Lower bounds from smaller clusters, for a biexciton with hole mass 1 and electron masses 10 and 1.5 in a plane

Four point charges move in a continuous plane, with H = Σ pᵢ²/2mᵢ + Σᵢ<ⱼ qᵢqⱼ/rᵢⱼ and ħ = 1. Particles 1 to 4 have charges −1, −1, +1, +1 and masses 10, 1.5, 1, 1. E is the bottom of the spectrum, at zero total momentum, with identical particles symmetric in space. Labels such as 13 name groups of particles. Bound E by splitting H.

Bounds are rounded outwards (lower ones down, upper ones up). Gaps, and percentages of them, come from the printed numbers.

If H is split into pieces, E is at least the sum of their ground energies. An attraction −g/r with kinetic energy νk²/2, where the momentum k is conjugate to the separation, has the ground energy −2g²/ν. An isolated pair has ν = 1/mᵢ + 1/mⱼ:
attracting pairs | g | ν | energy alone
13, 14 | 1 | 1.1 | −20/11
23, 24 | 1 | 5/3 | −1.2

Drop the repulsions (12, 34) and divide each particle's kinetic energy equally among its attractions. Rounded down, the pairs get ν₁₃ = ν₁₄ = 0.55; ν₂₃ = ν₂₄ = 5/6, so E ≥ −2[2 × 1/0.55 + 2 × 1/(5/6)] ≥ −12.073. Better, particle 1 gives 0.5 to 13 and 0.5 to 14; 2 gives 0.5 to 23 and 0.5 to 24; 3 gives 0.64 to 13 and 0.36 to 23; 4 gives 0.64 to 14 and 0.36 to 24. Then ν₁₃ = ν₁₄ = 0.69; ν₂₃ = ν₂₄ = 0.6933, and E ≥ −2[2 × 1/0.69 + 2 × 1/0.6933] ≥ −11.567.

At zero total momentum p₁ can be eliminated, and any combination Σcₙpₙ with cⱼ − cᵢ = 1 (and c₁ = 0) is conjugate to the separation of i and j. A semidefinite program picks
k₁₃ = 0.305p₂ + p₃ + 0.126p₄, ν₁₃ = 0.849
k₁₄ = 0.305p₂ + 0.126p₃ + p₄, ν₁₄ = 0.849
k₂₃ = −0.54p₂ + 0.46p₃ − 0.119p₄, ν₂₃ = 1.043
k₂₄ = −0.54p₂ − 0.119p₃ + 0.46p₄, ν₂₄ = 1.043
To three decimals, Σνk² is 0.766p₂² + 1.098p₃² + 1.098p₄² + 0.199p₂·p₃ + 0.199p₂·p₄ + 0.2p₃·p₄, and twice the kinetic energy is 0.767p₂² + 1.1p₃² + 1.1p₄² + 0.2p₂·p₃ + 0.2p₂·p₄ + 0.2p₃·p₄. Unrounded, the latter minus the former is positive semidefinite. So E ≥ −2[2 × 1/0.849 + 2 × 1/1.043] ≥ −8.547.

A triple can also keep part of a repulsion. Each takes a positive part of the kinetic form, which fixes its three ν (rounded here, with their shares of the isolated values; the rest of each is spent in triples that lack that pair). Its energy is at least inf (hφ)/φ for its Hamiltonian h and any φ > 0 (Barta). Here log φ is a polynomial of 255 terms in compactified distances, and Bernstein expansions verify the infimum. With optimized shares:
134: potential −0.55/r₁₃ − 0.55/r₁₄ + 0.67/r₃₄, with ν₁₃ = 0.4915 (45%), ν₁₄ = 0.4915 (45%), ν₃₄ = 0.4536 (23%). Its pair 13 alone would have −1.231, and the triple is above −1.2611.
234: potential −0.31/r₂₃ − 0.31/r₂₄ + 0.33/r₃₄, with ν₂₃ = 0.4325 (26%), ν₂₄ = 0.4325 (26%), ν₃₄ = 0.0614 (3.1%). Its pair 23 alone would have −0.4444, and the triple is above −0.5294.
123 (and likewise 124): potential −0.45/r₁₃ − 0.69/r₂₃ + 0.5/r₁₂, with ν₁₃ = 0.5656 (51%), ν₂₃ = 1.0264 (62%), ν₁₂ = 0.1395 (18%). Its pair 23 alone would have −0.9277, and the triple is above −1.2016, by a smaller φ of 71 terms.
So E ≥ −1.2611 − 0.5294 − 2 × 1.2016 ≥ −4.194.

From above, 200 correlated Gaussians give E ≤ −3.365, in ball arithmetic. Relative to that energy:
pieces | E ≥ | gap | seconds
pairs, equal shares | −12.073 | 259% | –
pairs, tuned shares | −11.567 | 244% | –
pairs, mixed momenta | −8.547 | 154% | 0.01
triples | −4.194 | 25% | 140
Thus −4.194 ≤ E ≤ −3.365, from the row for triples. Triples close 84% of the gap that pairs leave.

The rest is uncertified. The triples' own trial energies add up to −3.957, so up to about 29% of their gap comes from bounding them, and the rest from the splitting. With the repulsions dropped, the best triples would give about −8.09. In the Gaussian state the repulsion is 1.35 (12) and 1.36 (34), or 52% of the pairs' gap of 5.182. Each triple's mean in that state exceeds its bound. The last column is the loss, relative to |E|, of the best splitting without that triple and its copies.
triple | mean | excess, over all copies | loss without it
134 | −1.0578 | 0.2033 | 15%
234 | −0.3607 | 0.1687 | 7.6%
123 (×2) | −0.9735 | 0.4562 | 59%

The relaxations' optimal ⟨1/r⟩, beside the Gaussian state's:
pairs | coupling | pairs' optimum | triples' optimum | Gaussians
12 | +1 | dropped | 1.2 | 1.35
13, 14 | −1 | 4.71 | 2.8 | 2.75
23, 24 | −1 | 3.84 | 2.2 | 1.97
34 | +1 | dropped | 0.96 | 1.36